Freezing one spin at a time: a lower bound for an acyclic C₁₄H₁₆ dication in the Hubbard model

The neutral parent is C₁₄H₁₆, with the SMILES [CH2]C(=C)C=C([CH2])C=C(C=C)C(=C)C=C. Its 14 carbons, numbered in that order, have one π orbital each, and the 13 bonds are 1–2–3, 4–5–6, 7–8–9–10, 11–12, 13–14, 2–4, 5–7, 8–11 and 11–13. The Hamiltonian is H = −t Σ hᵢⱼ + U Σ nᵢ↑nᵢ↓, where hᵢⱼ = Σσ (c†ᵢσ cⱼσ + h.c.) hops along a bond. Here t = 1 and U = 2, so energies are in units of t.

We bound E₀, the lowest energy of this finite lattice model with 12 π electrons, from below using only 14×14 matrices.

Bounds are rounded outwards (lower ones down, upper ones up), unless marked “about”. Gaps and percentages come from the printed numbers.

The Hückel levels are ±2.207, ±1.926, ±1.475, ±1.257, ±0.708, ±0.400 and 0 (twice), so 12 free electrons close a shell below a gap of 0.400. Minimizing the one-body part and the interaction separately gives about −15.95. From above, the best determinant found, which breaks spin symmetry with |n↑ − n↓| up to 0.68, gives −10.787 and a matrix-product state of bond dimension 200 gives E₀ ≤ −11.605, a correlation energy of 0.818.

Every multiplet has a state with six electrons of each spin. Write H = H↑ + H↓, where H↑ has the up spins' one-body terms and half of the interaction. The down electrons don't move in H↑ (a Falicov–Kimball model), so its minimum is found by freezing them on six atoms, raising those by 1, and filling the lowest six levels. H↓ has the same minimum. There are 3,003 patterns, in 2,211 symmetry classes, and all were bounded in interval arithmetic in 0.2 s. These are the lowest eight and the highest two. A bond is cut if just one of its ends holds a frozen electron.

frozen on | equivalent patterns | bonds cut | moving electrons there | energy ≥
{1, 3, 4, 6, 7, 14} | 1 | 8 | 1.11 | −6.4661
{1, 3, 4, 6, 7, 9} | 1 | 9 | 1.18 | −6.4290
{1, 3, 4, 6, 7, 13} | 1 | 9 | 1.18 | −6.4228
{1, 3, 4, 6, 7, 11} | 1 | 10 | 1.20 | −6.4135
{1, 3, 4, 6, 10, 14} | 1 | 7 | 1.17 | −6.4122
{1, 3, 4, 6, 9, 14} | 1 | 8 | 1.18 | −6.4118
{1, 3, 4, 6, 10, 12} | 1 | 7 | 1.17 | −6.4109
{1, 3, 4, 6, 12, 13} | 1 | 8 | 1.19 | −6.4073
{5, 7, 8, 11, 13, 14} | 1 | 4 | not unique | −5.2532
{8, 9, 10, 11, 13, 14} | 1 | 2 | not unique | −5.2527

With {1, 3, 4, 6, 7, 14} frozen, the filled levels are −2.064, −1.559, −1.265, −1, −0.425 and −0.154, and the next is 1.000. Before rounding, the filled levels add up to the table's first energy, so E₀ ≥ 2×(−6.4661) = −12.9322. That closes 69% of the distance from −15.95 to the upper bound and leaves 162% of the correlation energy.

Nothing yet makes the frozen and the moving electrons share one density, as the two spins do at Sᶻ = 0 in any multiplet. Adding Σ wᵢ(nᵢ↑ − nᵢ↓) to H↑ and subtracting it from H↓ leaves H unchanged, and keeps the halves mirror images. A moving electron now pays wᵢ and a frozen one −wᵢ. The table gives mean densities per spin and atom for the pattern above, each rounded on its own, and tuned values of w, with w₁ = 0.

equivalent atoms | frozen | moving | trial state | w
1, 3 | 1 | 0.13 | 0.44 | 0
2 | 0 | 0.64 | 0.45 | 0.21
4 | 1 | 0.20 | 0.32 | 0.05
5 | 0 | 0.65 | 0.44 | 0.21
6 | 1 | 0.15 | 0.37 | 0.02
7 | 1 | 0.25 | 0.40 | 0.12
8 | 0 | 0.65 | 0.42 | 0.18
9 | 0 | 0.49 | 0.47 | 0.19
10 | 0 | 0.61 | 0.44 | 0.14
11 | 0 | 0.48 | 0.44 | 0.2
12 | 0 | 0.68 | 0.41 | 0.09
13 | 0 | 0.68 | 0.48 | 0.19
14 | 1 | 0.24 | 0.46 | 0.15

lowest patterns now | bonds cut | filled levels' sum ≥ | Σw over the pattern | energy ≥
{1, 5, 8, 12, 13, 14} | 9 | −5.1880 | 0.82 | −6.0080
{2, 6, 9, 11, 12, 14} | 9 | −5.1479 | 0.86 | −6.0079
{1, 5, 9, 11, 12, 14} | 9 | −5.1670 | 0.84 | −6.0070
{1, 2, 5, 11, 12, 14} | 8 | −5.1450 | 0.86 | −6.0050
{1, 2, 5, 12, 13, 14} | 7 | −5.1549 | 0.85 | −6.0049
{1, 3, 5, 9, 11, 14} | 11 | −5.2531 | 0.75 | −6.0031

So E₀ ≥ 2×(−6.0080) = −12.0160, and the gap shrinks by 69%, to 50% of the correlation energy. For other U and electron numbers N the same steps give:

U | N | a lowest pattern at w = 0 | bonds cut | E₀ ≥ | with tuned w | E₀ ≤ (determinant)
−4 | 12 | {2, 5, 8, 10, 12, 13} | 13 | −32.570 | −32.135 | −30.008
0.5 | 12 | {1, 3, 4, 6, 7, 14} | 8 | −15.018 | −14.683 | −14.574
4 | 12 | {1, 3, 4, 6, 7, 14} | 8 | −11.197 | −10.099 | −7.626
8 | 12 | {1, 3, 4, 6, 7, 14} | 8 | −9.364 | −8.314 | −5.252
16 | 12 | {1, 3, 10, 12, 13, 14} | 5 | −8.157 | −7.430 | −4.383
2 | 10 | {1, 3, 4, 6, 12} | 6 | −13.474 | −12.356 | −11.408
2 | 14 | {1, 3, 5, 8, 10, 12, 13} | 12 | −11.154 | −11.154 | −9.765